# A lower bound from local energies: two Si–H σ bonds and one Si–Si σ bond of disilane with its Si1–Si2 bond stretched to 3.40 Å

Disilane (H₆Si₂, SMILES [SiH3][SiH3], with its heavy atoms numbered from the left), with its Si1–Si2 bond stretched from 2.31 to 3.40 Å. Bond lengths in Å: Si1–H5, Si2–H6 1.47. We keep 6 electrons in 6 atom-centred combinations of RHF/6-31G orbitals, and freeze the other 28. They are 1 = sp(Si1→H5), 2 = s(H5), 3 = sp(Si2→H6), 4 = s(H6), 5 = sp(Si1→Si2), 6 = sp(Si2→Si1). Only the Coulomb integrals (pp|qq) and the larger exchange integrals (pq|pq) are kept, and the mean field of the others is included in h. Off-diagonal elements of h that are smaller than 30 millihartree are dropped.

H = Σ h_pq E_pq + ½ Σ (pq|rs) (E_pq E_rs − δ_qr E_ps), where E_pq = a†_p↑ a_q↑ + a†_p↓ a_q↓. It is defined by these rounded integrals, in units of 10 millihartree, with h_pq = h_qp and (pq|rs) = (qp|rs) = (rs|pq). Any others are zero.
h11 = −145, h22 = −153, h33 = −145, h44 = −153, h55 = −151, h66 = −151, h12 = −29, h15 = −6, h34 = −29, h36 = −6, h56 = −8
(11|11) = 46, (11|22) = 38, (11|33) = 14, (11|44) = 12, (11|55) = 36, (11|66) = 18, (22|22) = 81, (22|33) = 12, (22|44) = 10, (22|55) = 26, (22|66) = 14, (33|33) = 46, (33|44) = 38, (33|55) = 18, (33|66) = 36, (44|44) = 81, (44|55) = 14, (44|66) = 26, (55|55) = 42, (55|66) = 23, (66|66) = 42
(15|15) = 4, (36|36) = 4

Proved bounds are rounded outwards, and the gaps between them come from the printed numbers. Means, estimates and other approximate numbers below are rounded one at a time, so a list of them can miss its exact total in the last digit, and one that shows as zero may just be small. The bounds and gains that are used to compare choices come from unrounded coefficients, so a proof with rounded ones can differ from them. Choices that are combined are tuned again together, so their gains do not simply add.

The aim is to bound the lowest energy E with three up and three down electrons from below, using only a guess at the sizes of the ground state's amplitudes.

## A trial state

For an upper bound use a Gutzwiller state ψ. Start from the determinant with these molecular orbitals, given as unnormalized combinations of orbitals 1 to 6:
two electrons in each of (15, 20, 0, 0, 1, −1), (0, 0, 15, 20, −1, 1) and (1, −1, 1, −1, 20, 20)
Expand it in occupations of the original orbitals, and multiply each term by g_p for every doubly occupied p, with g = (1, 0.65, 1, 0.65, 0.6, 0.6).
Let z1 be the number of electrons in orbital 1 minus one, m1 its up electrons minus its down electrons, and so on. Summing exactly over the determinants of ψ gives, after rounding,
⟨z⟩ ≈ (−0.06, 0.06, −0.06, 0.06, 0.00, 0.00)
⟨z²⟩ ≈ (0.40, 0.40, 0.40, 0.40, 0.27, 0.27)
The off-diagonal elements of h contribute −128.956 to its energy and the rest of H −542.107, both rounded up, so E ≤ −671.06.

## One square for each pair of determinants

Choose any positive number u_I for each determinant I. If H connects I and J by the element t, take the vector v = u_J |I⟩ ± u_I |J⟩, with the sign of t. The nonnegative operator |t| v v†/(u_I u_J) has that same element, and has |t| u_J/u_I and |t| u_I/u_J on its diagonal. Subtracting one of these for every such pair leaves a diagonal operator, with the values
e_I = H_II − Σ_J |H_IJ| u_J/u_I, summed over J ≠ I.
So E is at least the lowest of these local energies, which is Barta's inequality. The off-diagonal elements of H are the h_pq, for an electron that moves between p and q, and the exchange integrals (pq|pq), for two opposite spins that change places or a pair that moves. Measure the local energies from −571, the lowest H_II, and write a determinant by what each orbital holds.

Taking every u = 1 gives Gershgorin's bound.

The lowest local energies are those of these determinants, and of any with the same sum:
|↑↓↓↑↑↓⟩: 0 − 4·29 − 2·8 = −132
|↑↓↑↓↑↓⟩: 4 − 4·29 − 2·8 − 2·6 − 4 = −144
|↑↓↓↑↓↑⟩: 8 − 4·29 − 4·6 − 2·8 − 2·4 = −156
So E ≥ −571 − 156 = −727. The mean local energy, weighted by u², is about −40.68.
That mean is the energy of u itself when the signs are ignored, so no choice of u can give a bound above it.

## Improving the guess

Raising u for a determinant raises its own local energy and lowers its neighbours'. So u should grow where the local energy is lowest. Take u to be a product of factors g^f, like a Jastrow factor, where each f is a simple function of the occupations. These are the families to try:
- each orbital's charge: z1, z2, z3, z4, z5, z6
- Gutzwiller factors: z1², z2², z3², z4², z5², z6²
- spins across the strong hops: m1 m2, m3 m4
- charges across the strong hops: z1 z2, z3 z4
- both ends of a strong hop charged: z1² z2², z3² z4²
- other pairs of charges: z1 z5, z1 z6, z2 z5, z3 z6, z4 z6, z5 z6
- other coupled spins: m1 m5, m3 m6, m5 m6
A family is promising if it accounts for much of the variation in the local energy. So each round shows the share of its variance, weighted by u², that a least-squares fit gains from the family. But the bound depends only on the lowest local energies, so a family helps only if it tells those determinants from their neighbours. The last column is the lowest local energy with that family added, when all the g are tuned to make it highest (computed, not proved). We take the best by that column, for up to four rounds. After each choice we tune the g with a preference for values near 1, round them, and then adjust them in steps of 0.01 to raise the bound. That preference, as well as the rounding, can leave the bound below the value in the table.

## Round 1

| family | share of the variance | lowest local energy |
| --- | --- | --- |
| each orbital's charge | 2% | −156.0 |
| Gutzwiller factors | 22% | −129.7 |
| spins across the strong hops | 23% | −127.8 |
| charges across the strong hops | 39% | −134.3 |
| both ends of a strong hop charged | 4% | −133.2 |
| other pairs of charges | 8% | −139.4 |
| other coupled spins | 2% | −130.8 |

Take spins across the strong hops. Tuning, rounding and adjusting the g gives
u = 0.82^(m1 m2) · 0.82^(m3 m4)

The lowest local energies are those of these determinants, and of any with the same sum, where the ratios are shown rounded:
|↑↓↓↑↓↑⟩: 8 − 140·0.820 − 16·1.000 − 8·0.672 ≈ −128.18
|02↑↓↑↓⟩: 25 − 58·1.2195 − 70·0.8200 − 22·1.0000 − 4·0.6724 ≈ −127.82
|0202↑↓⟩: 42 − 116·1.2195 − 28·1.0000 ≈ −127.46
So E ≥ −571 − 128.18 = −699.18. The mean local energy, weighted by u², is about −48.67.

## Round 2

| family | share of the variance | lowest local energy |
| --- | --- | --- |
| each orbital's charge | 2% | −126.0 |
| Gutzwiller factors | 9% | −117.5 |
| charges across the strong hops | 52% | −117.0 |
| both ends of a strong hop charged | 0% | −117.0 |
| other pairs of charges | 7% | −118.8 |
| other coupled spins | 1% | −120.3 |

Take charges across the strong hops. Tuning, rounding and adjusting the g gives
u = 0.4^(m1 m2) · 0.41^(m3 m4) · 0.47^(z1 z2) · 0.48^(z3 z4)

The lowest local energies are those of these determinants, and of any with the same sum, where the ratios are shown rounded:
|↑↓↓↑↓↑⟩: 8 − 58·0.8542 − 58·0.8511 − 16·1.0000 − 12·0.4100 − 12·0.4000 − 4·0.1681 − 4·0.1600 ≈ −117.94
|02↑↓↑↓⟩: 25 − 58·1.17500 − 58·0.85417 − 16·1.00000 − 12·0.41000 − 6·0.47000 − 4·0.16810 ≈ −117.10
|↑↓02↓↑⟩: 25 − 58·1.1707 − 58·0.8511 − 16·1.0000 − 12·0.4000 − 6·0.4800 − 4·0.1600 ≈ −116.58
So E ≥ −571 − 117.94 = −688.94. The mean local energy, weighted by u², is about −89.01.

## Round 3

| family | share of the variance | lowest local energy |
| --- | --- | --- |
| each orbital's charge | 6% | −112.6 |
| Gutzwiller factors | 22% | −109.5 |
| both ends of a strong hop charged | 2% | −117.0 |
| other pairs of charges | 16% | −111.7 |
| other coupled spins | 6% | −111.8 |

Take Gutzwiller factors. Tuning, rounding and adjusting the g gives
u = 0.37^(m1 m2) · 0.38^(m3 m4) · 0.28^(z1 z2) · 0.29^(z3 z4) · 0.92^(z1²) · 0.7^(z2²) · 0.91^(z3²) · 0.71^(z4²) · 0.84^(z5²) · 0.84^(z6²)

The lowest local energies are those of these determinants, and of any with the same sum, where the ratios are shown rounded:
|↑↓↑↓↑↓⟩: 4 − 58·0.8510 − 58·0.8466 − 16·0.7056 − 12·0.2905 − 4·0.1444 ≈ −109.81
|↑↓↓↑↓↑⟩: 8 − 58·0.8510 − 58·0.8466 − 16·0.7056 − 12·0.2905 − 12·0.2859 − 4·0.1444 − 4·0.1369 ≈ −109.79
|↑↓0202⟩: 38 − 58·1.1812 − 58·0.8510 − 16·1.4172 − 12·0.3794 − 6·0.4052 − 4·0.0841 ≈ −109.86
So E ≥ −571 − 109.87 = −680.87. The mean local energy, weighted by u², is about −96.41.

## Round 4

| family | share of the variance | lowest local energy |
| --- | --- | --- |
| each orbital's charge | 15% | −107.1 |
| both ends of a strong hop charged | 1% | −108.8 |
| other pairs of charges | 18% | −107.6 |
| other coupled spins | 0% | −109.2 |

Take each orbital's charge. Tuning, rounding and adjusting the g gives
u = 0.38^(m1 m2) · 0.38^(m3 m4) · 0.29^(z1 z2) · 0.29^(z3 z4) · 0.87^(z1²) · 0.72^(z2²) · 0.87^(z3²) · 0.72^(z4²) · 0.85^(z5²) · 0.86^(z6²) · 0.98^(z1) · 1.03^(z2) · 0.98^(z3) · 1.03^(z4) · 0.99^(z5) · 0.99^(z6)

The lowest local energies are those of these determinants, and of any with the same sum, where the ratios are shown rounded:
|0202↑↓⟩: 42 − 116·1.1592 − 16·0.7310 − 6·0.2838 − 6·0.2805 ≈ −107.55
|200202⟩: 66 − 58·1.2805 − 58·1.1592 − 16·1.3680 − 12·0.3962 − 12·0.3837 − 4·0.0858 − 4·0.0824 ≈ −107.42
|022020⟩: 66 − 58·1.2805 − 58·1.1592 − 16·1.3680 − 12·0.3916 − 12·0.3882 − 4·0.0858 − 4·0.0824 ≈ −107.42
So E ≥ −571 − 107.55 = −678.55. The mean local energy, weighted by u², is about −96.63.

## Where the slack is

The bound is about 7.49 below the upper bound. In ψ the squares account for 2.50 of that, and local energies above the lowest for 4.98. Rounding accounts for the remaining 0.01. A perfect u would make all the local energies equal, and give about −671.91 (computed, not proved), which is the lowest energy if every off-diagonal element of H is made negative. The rest of the way to E is the price of ignoring the signs, which can't all be favourable around every loop of moves.

## Result

So −678.55 ≤ E ≤ −671.06 is proved for this Hamiltonian. The window is 7.49 wide (about 75 millihartree). Diagonalizing in floating point gives E ≈ −671.50, which isn't part of the proof.

# The same method for two Si–H σ bonds and one Si–Si σ bond of disilane with its Si1–Si2 bond stretched to 4.70 Å

Disilane (H₆Si₂, SMILES [SiH3][SiH3], with its heavy atoms numbered from the left), with its Si1–Si2 bond stretched from 2.31 to 4.70 Å. Bond lengths in Å: Si1–H5, Si2–H6 1.47. We keep 6 electrons in 6 atom-centred combinations of RHF/6-31G orbitals, and freeze the other 28. They are 1 = sp(Si1→H5), 2 = s(H5), 3 = sp(Si2→H6), 4 = s(H6), 5 = sp(Si1→Si2), 6 = sp(Si2→Si1). Only the Coulomb integrals (pp|qq) and the larger exchange integrals (pq|pq) are kept, and the mean field of the others is included in h. Off-diagonal elements of h that are smaller than 30 millihartree are dropped.

H = Σ h_pq E_pq + ½ Σ (pq|rs) (E_pq E_rs − δ_qr E_ps), where E_pq = a†_p↑ a_q↑ + a†_p↓ a_q↓. It is defined by these rounded integrals, in units of 10 millihartree, with h_pq = h_qp and (pq|rs) = (qp|rs) = (rs|pq). Any others are zero.
h11 = −134, h22 = −145, h33 = −134, h44 = −145, h55 = −133, h66 = −133, h12 = −29, h15 = −5, h34 = −29, h36 = −5, h56 = −3
(11|11) = 46, (11|22) = 38, (11|33) = 11, (11|44) = 9, (11|55) = 35, (11|66) = 13, (22|22) = 80, (22|33) = 9, (22|44) = 8, (22|55) = 25, (22|66) = 11, (33|33) = 46, (33|44) = 38, (33|55) = 13, (33|66) = 35, (44|44) = 80, (44|55) = 11, (44|66) = 25, (55|55) = 39, (55|66) = 16, (66|66) = 39
(15|15) = 4, (36|36) = 4

The aim is to bound the lowest energy E with three up and three down electrons from below, using only a guess at the sizes of the ground state's amplitudes.

## A trial state

For an upper bound use a Gutzwiller state ψ. Start from the determinant with these molecular orbitals, given as unnormalized combinations of orbitals 1 to 6:
two electrons in each of (15, 20, 0, 0, 2, −2), (0, 0, 15, 20, −2, 2) and (1, 0, 1, 0, 20, 20)
Expand it in occupations of the original orbitals, and multiply each term by g_p for every doubly occupied p, with g = (1, 0.65, 1, 0.65, 0.25, 0.25).
Summing exactly over the determinants of ψ gives, after rounding,
⟨z⟩ ≈ (−0.06, 0.06, −0.06, 0.06, 0.00, 0.00)
⟨z²⟩ ≈ (0.40, 0.40, 0.40, 0.40, 0.06, 0.06)
The off-diagonal elements of h contribute −117.01 to its energy and the rest of H −510.30, both rounded up, so E ≤ −627.31.

## One square for each pair of determinants

The off-diagonal elements of H are the h_pq, for an electron that moves between p and q, and the exchange integrals (pq|pq), for two opposite spins that change places or a pair that moves. Measure the local energies from −535, the lowest H_II, and write a determinant by what each orbital holds.

Taking every u = 1 gives Gershgorin's bound.

The lowest local energies are those of these determinants, and of any with the same sum:
|↑↓↓↑↑↓⟩: 0 − 4·29 − 2·3 = −122
|↑↓↑↓↑↓⟩: 4 − 4·29 − 2·5 − 2·3 − 4 = −132
|↑↓↓↑↓↑⟩: 8 − 4·29 − 4·5 − 2·4 − 2·3 = −142
So E ≥ −535 − 142 = −677. The mean local energy, weighted by u², is about −30.48.

## Improving the guess

Take u to be a product of factors g^f, like a Jastrow factor, where each f is a simple function of the occupations. These are the families to try:
- each orbital's charge: z1, z2, z3, z4, z5, z6
- Gutzwiller factors: z1², z2², z3², z4², z5², z6²
- spins across the strong hops: m1 m2, m3 m4
- charges across the strong hops: z1 z2, z3 z4
- both ends of a strong hop charged: z1² z2², z3² z4²
- other pairs of charges: z1 z5, z1 z6, z2 z5, z3 z6, z4 z6, z5 z6
- other coupled spins: m1 m5, m3 m6, m5 m6
The last column is the lowest local energy with that family added, when all the g are tuned to make it highest (computed, not proved).

## Round 1

| family | share of the variance | lowest local energy |
| --- | --- | --- |
| each orbital's charge | 1% | −142.0 |
| Gutzwiller factors | 21% | −116.7 |
| spins across the strong hops | 21% | −116.1 |
| charges across the strong hops | 39% | −120.7 |
| both ends of a strong hop charged | 4% | −120.6 |
| other pairs of charges | 8% | −129.1 |
| other coupled spins | 1% | −120.9 |

Take spins across the strong hops. Tuning, rounding and adjusting the g gives
u = 0.83^(m1 m2) · 0.83^(m3 m4)

The lowest local energies are those of these determinants, and of any with the same sum, where the ratios are shown rounded:
|↑↓↓↑↓↑⟩: 8 − 136·0.830 − 6·1.000 − 8·0.689 ≈ −116.39
|02↑↓↑↓⟩: 24 − 58·1.20482 − 68·0.83000 − 11·1.00000 − 4·0.68890 ≈ −116.08
|0202↑↓⟩: 41 − 116·1.2048 − 16·1.0000 ≈ −114.76
So E ≥ −535 − 116.4 = −651.4. The mean local energy, weighted by u², is about −37.90.

## Round 2

| family | share of the variance | lowest local energy |
| --- | --- | --- |
| each orbital's charge | 1% | −113.4 |
| Gutzwiller factors | 9% | −105.7 |
| charges across the strong hops | 50% | −106.0 |
| both ends of a strong hop charged | 0% | −106.0 |
| other pairs of charges | 7% | −108.3 |
| other coupled spins | 1% | −107.1 |

Take Gutzwiller factors. Tuning, rounding and adjusting the g gives
u = 0.39^(m1 m2) · 0.39^(m3 m4) · 1.36^(z1²) · 1.62^(z2²) · 1.35^(z3²) · 1.63^(z4²) · 0.82^(z5²) · 0.83^(z6²)

The lowest local energies are those of these determinants, and of any with the same sum, where the ratios are shown rounded:
|↑↑↓↓↓↑⟩: 8 − 8·6.575 − 10·2.873 − 10·2.859 − 6·0.681 ≈ −106.01
|↑↓↓↑↓↑⟩: 8 − 58·0.8592 − 58·0.8582 − 10·0.4370 − 10·0.4349 − 6·0.6806 − 8·0.1521 ≈ −105.63
|022020⟩: 64 − 58·1.165 − 58·1.164 − 10·0.897 − 10·0.892 − 6·1.469 − 8·1.000 ≈ −105.79
So E ≥ −535 − 106.01 = −641.01. The mean local energy, weighted by u², is about −47.75.

## Round 3

| family | share of the variance | lowest local energy |
| --- | --- | --- |
| each orbital's charge | 1% | −105.6 |
| charges across the strong hops | 60% | −100.8 |
| both ends of a strong hop charged | 1% | −101.1 |
| other pairs of charges | 7% | −100.5 |
| other coupled spins | 0% | −104.6 |

Take other pairs of charges. Tuning, rounding and adjusting the g gives
u = 0.5^(m1 m2) · 0.47^(m3 m4) · 1.56^(z1²) · 1.09^(z2²) · 1.67^(z3²) · 1.08^(z4²) · 0.5^(z5²) · 0.49^(z6²) · 1.31^(z1 z5) · 0.96^(z1 z6) · 1.54^(z2 z5) · 1.32^(z3 z6) · 1.49^(z4 z6) · 0.69^(z5 z6)

The lowest local energies are those of these determinants, and of any with the same sum, where the ratios are shown rounded:
|↑↓02↑↓⟩: 20 − 58·1.1797 − 58·0.8502 − 3·0.4008 − 5·0.1969 − 3·0.3146 ≈ −100.86
|↑↓02↓↑⟩: 24 − 58·1.1797 − 58·0.8502 − 10·0.2977 − 3·0.4008 − 4·0.2500 − 5·0.1969 − 3·0.3146 ≈ −100.84
|↑00↓22⟩: 39 − 29·1.7526 − 5·6.6849 − 5·4.9741 − 29·0.5729 − 4·2.1004 − 5·1.0988 ≈ −100.63
So E ≥ −535 − 100.87 = −635.87. The mean local energy, weighted by u², is about −37.30.

## Round 4

| family | share of the variance | lowest local energy |
| --- | --- | --- |
| each orbital's charge | 1% | −95.7 |
| charges across the strong hops | 29% | −100.0 |
| both ends of a strong hop charged | 1% | −100.2 |
| other coupled spins | 0% | −99.6 |

Take each orbital's charge. Tuning, rounding and adjusting the g gives
u = 0.48^(m1 m2) · 0.48^(m3 m4) · 1.7^(z1²) · 0.99^(z2²) · 1.58^(z3²) · 1.07^(z4²) · 0.48^(z5²) · 0.49^(z6²) · 1.3^(z1 z5) · 1.06^(z1 z6) · 1.36^(z2 z5) · 1.21^(z3 z6) · 1.35^(z4 z6) · 0.68^(z5 z6) · 0.93^(z1) · 1.01^(z2) · 0.93^(z3) · 1.01^(z4) · 1.06^(z5) · 1.06^(z6)

The lowest local energies are those of these determinants, and of any with the same sum, where the ratios are shown rounded:
|↑↓↑↓↑↓⟩: 4 − 29·0.8813 − 29·0.8773 − 29·0.7472 − 29·0.7439 − 6·0.3459 − 5·0.3501 − 5·0.2695 − 4·0.2304 ≈ −96.34
|02↑↓↓↑⟩: 20 − 58·1.140 − 29·0.881 − 29·0.747 − 3·0.384 − 3·0.312 − 5·0.182 ≈ −96.33
|02↑↓↑↓⟩: 24 − 58·1.140 − 29·0.881 − 29·0.747 − 5·0.330 − 5·0.286 − 3·0.384 − 3·0.312 − 4·0.230 − 5·0.182 ≈ −96.33
So E ≥ −535 − 96.34 = −631.34. The mean local energy, weighted by u², is about −49.11.

## Where the slack is

The bound is about 4.03 below the upper bound. In ψ the squares account for 2.84 of that, and local energies above the lowest for 1.19. A perfect u would make all the local energies equal, and give about −628.43 (computed, not proved), which is the lowest energy if every off-diagonal element of H is made negative. The rest of the way to E is the price of ignoring the signs, which can't all be favourable around every loop of moves.

## Result

So −631.34 ≤ E ≤ −627.31 is proved for this Hamiltonian. The window is 4.03 wide (about 40 millihartree). Diagonalizing in floating point gives E ≈ −628.02, which isn't part of the proof.